Two electrons in an elliptic quantum dot

Two electrons in a trap with frequencies 1 and 3 have the relative Hamiltonian H = p² + ¼[x² + 9y²] + λ/r on ℝ², in oscillator units, with λ = 4. E₁ ≤ E₂ ≤ … are its singlet levels that are odd in x and odd in y.

Bounds, including ρ, are rounded outwards (lower ones down, upper ones up). Gaps come from the printed numbers.

At λ = 0, the levels (i + ½) + 3(j + ½), with i odd and j odd, begin with 6 at (1, 1), 8 at (3, 1), 10 at (5, 1), 12 at (1, 3), 12 at (7, 1) and 14 at (3, 3). The tangent 4/r ≥ 6/2.39 − 2r²/2.39³ takes 0.5860 off each squared trap frequency, leaving modes 0.6434 and 2.9007. So E₁ ≥ 7.826 from 2.5105 + 1.5 × 0.6434 + 1.5 × 2.9007 and E₂ ≥ 9.113 from 2.5105 + 3.5 × 0.6434 + 1.5 × 2.9007.

Trial functions are rᵏ sin lθ exp(−0.425r²), with θ the angle from the x axis and |l| ≤ k ≤ D. H sends rᵏ to (l² − k²)rᵏ⁻² + λrᵏ⁻¹ + (1.7k + 1.7)rᵏ + (1.5275 − 2 cos²θ)rᵏ⁺², and between l = 2, 4 and 6, cos²θ has diagonal 1/2, 1/2, 1/2 and couplings 1/4 and 1/4.

Levels rise with λ, and if Eₙ₊₁ ≥ ρ, a state with mean η < ρ and variance σ² proves Eₙ ≥ η − σ²/(ρ − η). So start from E₆ ≥ 14, and raise λ while the Ritz value of E₅ (D = 28) stays under that.
λ | Ritz values just below η | η − σ²/(ρ − η) | from here on
4 | 8.12, 9.82, 11.62, 13.46 | 13.9099 − (6.2×10⁻⁶)/(14 − 13.9099) | E₅ ≥ 13.909
4 | 8.12, 9.82, 11.62 | 13.4587 − (9.8×10⁻⁵)/(13.909 − 13.4587) | E₄ ≥ 13.458

At λ = 4, take ρ = 13.458. On the lowest three Ritz vectors, each negative eigenvalue μ of H − ρ against (H − ρ)² gives one of Lehmann's lower bounds ρ + 1/μ, from E₃ down. E₁'s gap is relative to its Coulomb shift 2.12.
D | functions | E₃ | E₂ | E₁ | σ² for E₁ | gap | time
4 | 4 | [9.01, 16.01] | [7.47, 11.78] | ≤ 8.477 | 2.0 | – | 7 ms
6 | 9 | [9.98, 14.05] | [8.04, 10.50] | ≤ 8.207 | 0.74 | – | 8 ms
8 | 16 | [10.16, 12.60] | [8.13, 10.05] | [6.50, 8.14] | 0.22 | 77% | 10 ms
12 | 36 | [11.06, 11.74] | [9.765, 9.837] | [8.1136, 8.1156] | 0.0091 | 0.094% | 20 ms
16 | 64 | [11.557, 11.626] | [9.8222, 9.8246] | [8.115066, 8.115106] | 0.00020 | 0.0019% | 40 ms
24 | 144 | [11.618266, 11.618353] | [9.8241677, 9.8241689] | [8.115097834, 8.115097843] | 4.3×10⁻⁸ | 4.2×10⁻⁷% | 90 ms
For E₁ alone, ρ = 9.113 would have served too. E₁'s trial state has weights 0.6296, 0.2915, 0.0661, 0.0110, 0.0015, 0.0002 in l = 2, 4, 6, 8, 10, 12, and under 0.0001 in each other l.